Low levels of a linear potential with a Yukawa centre, bounded by tangent power laws

In the continuum in three dimensions, H = −∇² + V(r) (ħ = 1, mass ½), with V(r) = r − e^(−0.5r)/r. A level (n,ℓ) has n radial nodes and angular momentum ℓ. Bound (0,0), (0,1), (1,0), (0,2), (1,1), (0,3), (1,2), (1,3) and (3,0), with errors relative to each level's kinetic energy.

Bounds are rounded outwards (lower ones down, upper ones up). Errors and gaps come from the printed numbers.

Here V′ = 1 + 0.5(2 + r)e^(−0.5r)/r² is positive, and V″ = −0.25(8 + 4r + r²)e^(−0.5r)/r³. If V is a convex function of h(r), each tangent c + a h lies below V and bounds every level from below, by min–max. Concavity gives upper bounds. Any contact radius t is valid. The tables round the best t, and give the tangent's a and c, the level in the potential a h, and the bound that results. Errors are measured from the middle of the node count's intervals, in the last table.

For h = −1/r, rV″ + 2V′ = 2 − 0.25e^(−0.5r) is positive, so V is convex in h. Then a = t² + (1 + 0.5t)e^(−0.5t) and c = 2t + 0.5e^(−0.5t). The Coulomb levels give E ≥ c − 0.25a²/N², with N = n + ℓ + 1. This is best where t³V′ = t³ + (t + 0.5t²)e^(−0.5t) equals 2N².
level | N | t | a | c | level of a h | lower | error
(0,0) | 1 | 1.02 | 1.947 | 2.340 | −0.948 | 1.39 | 34%
(0,1) | 2 | 1.87 | 4.2566 | 3.936 | −1.132 | 2.80 | 27%
(1,0) | 2 | 1.87 | 4.2566 | 3.936 | −1.132 | 2.80 | 63%
(0,2) | 3 | 2.5 | 6.8946 | 5.143 | −1.320 | 3.82 | 21%
(1,1) | 3 | 2.5 | 6.8946 | 5.143 | −1.320 | 3.82 | 52%
(0,3) | 4 | 3.1 | 10.15 | 6.306 | −1.610 | 4.69 | 16%
(1,2) | 4 | 3.1 | 10.15 | 6.306 | −1.610 | 4.69 | 44%
(1,3) | 5 | 3.6 | 13.423 | 7.283 | −1.802 | 5.48 | 37%
(3,0) | 4 | 3.1 | 10.15 | 6.306 | −1.610 | 4.69 | 81%

For h = r², rV″ − V′ = (−3/r² − 1.5/r − 0.25)e^(−0.5r) − 1 is negative, so V is concave in h. Then a = 0.5/t + 0.25(2 + t)e^(−0.5t)/t³ and c = 0.5t − 0.25(6 + t)e^(−0.5t)/t. The oscillator gives E ≤ c + M√a, with M = 4n + 2ℓ + 3. This is best where t³V′ = t³ + (t + 0.5t²)e^(−0.5t) equals 0.5M².
level | M | t | a | c | level of a h | upper | error
(0,0) | 3 | 1.48 | 0.4659 | 0.137 | 2.048 | 2.19 | 37%
(0,1) | 5 | 2.2 | 0.2601 | 0.790 | 2.550 | 3.34 | 16%
(1,0) | 7 | 2.8 | 0.1921 | 1.206 | 3.068 | 4.28 | 33%
(0,2) | 7 | 2.8 | 0.1921 | 1.206 | 3.068 | 4.28 | 10%
(1,1) | 9 | 3.4 | 0.1533 | 1.574 | 3.524 | 5.10 | 22%
(0,3) | 9 | 3.4 | 0.1533 | 1.574 | 3.524 | 5.10 | 7.1%
(1,2) | 11 | 3.9 | 0.13174 | 1.860 | 3.993 | 5.86 | 17%
(1,3) | 13 | 4.4 | 0.1157 | 2.135 | 4.422 | 6.56 | 13%
(3,0) | 15 | 4.8 | 0.1056 | 2.349 | 4.874 | 7.23 | 27%

For h = r, V″ = −0.25(8 + 4r + r²)e^(−0.5r)/r³ is negative, so V is concave in h. Then a = 1 + 0.5(2 + t)e^(−0.5t)/t² and c = (−2/t − 0.5)e^(−0.5t). By scaling, E ≤ c + ε a^(2/3), where ε is a node-count bound for −∇² + r.
level | ε | t | a | c | level of a h | upper | error
(0,0) | 2.3382 | 1.38 | 1.445 | −0.978 | 2.989 | 2.02 | 22%
(0,1) | 3.3613 | 2.1 | 1.16267 | −0.5082 | 3.7166 | 3.209 | 5.4%
(1,0) | 4.088 | 2.6 | 1.0927 | −0.346 | 4.337 | 4.00 | 15%
(0,2) | 4.2482 | 2.8 | 1.0755 | −0.2994 | 4.4594 | 4.160 | 2.1%
(1,1) | 4.8845 | 3.2 | 1.05126 | −0.2271 | 5.0500 | 4.823 | 5.6%
(0,3) | 5.051 | 3.3 | 1.04673 | −0.2124 | 5.2072 | 4.995 | 1.0%
(1,2) | 5.6298 | 3.7 | 1.03273 | −0.1636 | 5.7520 | 5.589 | 2.8%
(1,3) | 6.3322 | 4.2 | 1.02152 | −0.1195 | 6.4227 | 6.304 | 1.6%
(3,0) | 6.7868 | 4.5 | 1.0169 | −0.100 | 6.863 | 6.77 | 7.5%

A validated node count gives the true levels. They are shown with the gap between the best bounds above, the uncertified kinetic energy and mean radius, and the local power 1 + rV″/V′ there:
level | E between | envelope gap | ⟨T⟩ | ⟨r⟩ | power
(0,0) | 1.770 and 1.771 | 56% | 1.12 | 1.31 | 0.25
(0,1) | 3.1410 and 3.1411 | 32% | 1.27 | 2.11 | 0.65
(1,0) | 3.768 and 3.769 | 78% | 1.54 | 2.57 | 0.76
(0,2) | 4.1285 and 4.1286 | 23% | 1.50 | 2.75 | 0.79
(1,1) | 4.7264 and 4.7265 | 58% | 1.73 | 3.16 | 0.85
(0,3) | 4.9768 and 4.9769 | 18% | 1.74 | 3.31 | 0.87
(1,2) | 5.5342 and 5.5343 | 46% | 1.94 | 3.69 | 0.90
(1,3) | 6.2690 and 6.2691 | 38% | 2.16 | 4.17 | 0.93
(3,0) | 6.592 and 6.593 | 88% | 2.36 | 4.43 | 0.94

Of the eight steps between these levels in order of energy, the envelopes prove (0,0) < (0,1). Convexity in −1/r itself (Baumgartner–Grosse–Martin) puts (1,0) above (0,1), (1,1) above (0,2) and (1,2) above (0,3), in fact by 0.63, 0.60 and 0.56. Concavity in r² puts (1,0) below (0,2) and (1,1) below (0,3), in fact by 0.36 and 0.25.